Casimir bounds for spins 3/2 on a polyhedron of 6 triangles, 2 quadrilaterals and 2 pentagons

All 10 sites have spin s = 3/2. H = Σ J Sᵢ·Sⱼ over 18 bonds:
J = 2 on 2–8, 3–4, 5–7, 6–7, 7–8, 9–10
J = 1 on 1–2, 1–5, 1–6, 2–3, 2–9, 3–8, 4–5, 4–7, 5–6, 6–10, 7–10, 8–9
Bound E₀, the lowest of its 1,048,576 energies, by splitting H into solvable pieces.

Bounds are rounded outwards (lower ones down, upper ones up). Gaps, the slack and its shares come from the printed numbers.

If H is a sum of pieces, E₀ is at least the sum of their lowest eigenvalues. S(A) sums the spins on the sites A, so S(A)² = Σ s(s+1) + 2Σ Sᵢ·Sⱼ. Two such spins of sizes a and b, coupled to c (written a ⊗ b → c), have S(A)·S(B) = [c(c+1) − a(a+1) − b(b+1)]/2. Images are under (3 9)(4 10)(5 6).

Minimizing each bond, E₀ ≥ −12×(3/2)×(3/2 + 1) − 6×2×(3/2)×(3/2 + 1) = −90. That would need S₇·S(4,5,6,8,10) = −5×3.75 = −18.75, below its minimum −12.75.

A star is a site with some of its neighbours. A linear program shares the couplings among stars:
  S₇·S(4,5,6,8,10) ≥ −(3/2)×(15/2 + 1) = −12.75
  S₂·S(1,3,8,9) ≥ −(3/2)×(6 + 1) = −10.5
  0.5 S₅·S(1,4,6,7) ≥ −0.5×(3/2)×(6 + 1) = −5.25; likewise S₆·S(1,5,7,10)
  S₈·S(2,3,7,9) ≥ −(3/2)×(6 + 1) = −10.5
  0.5 S₅·S(1,4,7) ≥ −0.5×(3/2)×(9/2 + 1) = −4.125; likewise S₆·S(1,7,10)
  2 S₃·S₄ ≥ −2×(3/2)×(3/2 + 1) = −7.5; likewise S₉·S₁₀
Pairs in several pieces get their full J: 2×0.5 = 1 on 1–5, 4–5, 5–6; 2×1 = 2 on 2–8, 7–8; 1 + 2×0.5 = 2 on 5–7 (and pairs equivalent by symmetry). So E₀ ≥ −12.75 − 10.5 − 2×5.25 − 10.5 − 2×4.125 − 2×7.5 = −67.5. No weights do better: ⟨Sᵢ·Sⱼ⟩ = −2.25 on 1–2, 2–3, 2–9, 3–8, 4–5, 4–7, 5–6, 6–10, 7–8, 7–10, 8–9; −3 on 1–5, 1–6, 5–7, 6–7; −3.75 on 2–8, 3–4, 9–10 obeys all such inequalities at this energy. But it makes S(1,5,6)² = 11.25 + 2×(−2×3 − 2.25) = −5.25, below its minimum 0.75.

Adding triangles:
  S₁·S(2,5,6) ≥ −(3/2)×(9/2 + 1) = −8.25
  0.5 S(2,3,8)² ≥ 0.5×(1/2)×(3/2) = 0.375; likewise S(2,8,9)²
  0.5 S(4,5,7)² ≥ 0.5×(1/2)×(3/2) = 0.375; likewise S(6,7,10)²
  0.5 S(5,6,7)² ≥ 0.5×(1/2)×(3/2) = 0.375
  2 S₃·S₄ ≥ −2×(3/2)×(3/2 + 1) = −7.5; likewise S₉·S₁₀
  2 S₇·S₈ ≥ −2×(3/2)×(3/2 + 1) = −7.5
Pairs in several pieces get their full J: 2×1 = 2 on 2–8, 5–7 (and pairs equivalent by symmetry). Subtract the squares' s(s+1) terms, 7.5×3.75 = 28.125. So E₀ ≥ −8.25 + 2×0.375 + 2×0.375 + 0.375 − 2×7.5 − 7.5 − 28.125 = −57. Bicliques such as S(1,7)·S(5,6) gain nothing.

Any state's mean energy bounds E₀ from above. A collinear state with 2, 4, 5, 6, 8, 10 down frustrates 2–8, 4–5, 5–6, 6–10 and gives −5×4.5 − 9×2.25 + 3×2.25 + 4.5 = −31.5. In a coupled state Sᵢ acts as gᵢS(A) (projection theorem), with g = 1 at first. Joining A to B adds the energy K times the product S(A)·S(B), where K = Σ J gᵢgⱼ over the bonds between them:
  Align S(1,7) to 3: g = 1/2.
  Align S(5,6) to 3: g = 1/2, inner bonds 1×2.25 = 2.25.
  S₂ with S₈, 3/2 ⊗ 3/2 → 2: product (6 − 3.75 − 3.75)/2 = −0.75, K = 2, energy −1.5; g scales by 1/2 and 1/2.
  S(2,8) with S₁₀, 2 ⊗ 3/2 → 7/2: product (15.75 − 6 − 3.75)/2 = 3, K = 0, energy 0; g scales by (6 + 3)/15.75 = 4/7 and 3/7.
  S(2,8,10) with S₉, 7/2 ⊗ 3/2 → 2: product (6 − 15.75 − 3.75)/2 = −6.75, K = 2×1×(2/7) + 2×(3/7) = 10/7, energy −135/14; g scales by (15.75 − 6.75)/6 = 3/2 and −1/2.
  S(2,8,9,10) with S₄, 2 ⊗ 3/2 → 7/2: product (15.75 − 6 − 3.75)/2 = 3, K = 0, energy 0; g scales by (6 + 3)/15.75 = 4/7 and 3/7.
  S(2,4,8,9,10) with S₃, 7/2 ⊗ 3/2 → 2: product (6 − 15.75 − 3.75)/2 = −6.75, K = 2×1×(12/49) + 2×(3/7) = 66/49, energy −891/98; g scales by (15.75 − 6.75)/6 = 3/2 and −1/2.
  S(2,3,4,8,9,10) with S(5,6), 2 ⊗ 3 → 5: product (30 − 6 − 12)/2 = 6, K = 1×(1/2)×(9/14) + 1×(1/2)×(27/49) = 117/196, energy 351/98; g scales by (6 + 6)/30 = 2/5 and 3/5.
  S(1,7) with S(2…6,8,9,10), 3 ⊗ 5 → 2: product (6 − 12 − 30)/2 = −18, K = 1×(36/245)×(1/2) + 2×1×(3/10)×(1/2) + 1×(9/35)×(1/2) + 2×2×(3/10)×(1/2) + 2×(36/245)×(1/2) + 1×(54/245)×(1/2) = 333/245, energy −5994/245.
So E₀ ≤ 2.25 − 1.5 − 135/14 − 891/98 + 351/98 − 5994/245 < −38.868, with S = 2.

method | certified E₀ | relative gap to −42.349
18 bonds | ≥ −90.000 | 113%
+ 90 stars | ≥ −67.500 | 59%
+ 6 triangles | ≥ −57.000 | 35%
+ 6 bicliques | ≥ −57.000 | 35%
+ mixtures of S(A)², S(B)², S(A)·S(B) (0.6 s) | ≥ −46.538 | 9.9%
SDP, ⟨O†O⟩ ≥ 0 for O linear in the spins (27 moments, <0.1 s) | ≥ −54.463 | 29%
SDP, O quadratic (576 moments, 0.3 s) | ≥ −43.586 | 2.9%
collinear | ≤ −31.500 | 26%
coupled | ≤ −38.868 | 8.2%
matrix-product state (80 multiplets kept, S = 1, 2 s) | ≤ −42.349 | 0

Uncertified ⟨Sᵢ·Sⱼ⟩, averaged over images, in the matrix-product state (coupled state in brackets): −2.33 (−1.32) on 1–2, −1.96 (−2.70) on 1–5, −1.06 (−1.79) on 2–3, −1.14 (−0.75) on 2–8, −3.27 (−2.89) on 3–4, −1.49 (−1.79) on 3–8, 0.13 (1.79) on 4–5, −1.64 (−2.15) on 4–7, −0.04 (2.25) on 5–6, −1.95 (−2.70) on 5–7, −2.39 (−1.32) on 7–8. The last split's slack, −42.349 + 57 = 14.651, divides among its pieces by how far their means in that state (from unrounded correlations) exceed their minima:
piece | mean | minimum | share with images
0.5 S(4,5,7)² | 2.17 | 0.375 | 25%
0.5 S(2,3,8)² | 1.93 | 0.375 | 21%
2 S₇·S₈ | −4.8 | −7.5 | 18%
S₁·S(2,5,6) | −6.25 | −8.25 | 14%
2 S₃·S₄ | −6.54 | −7.5 | 13%
0.5 S(5,6,7)² | 1.7 | 0.375 | 9%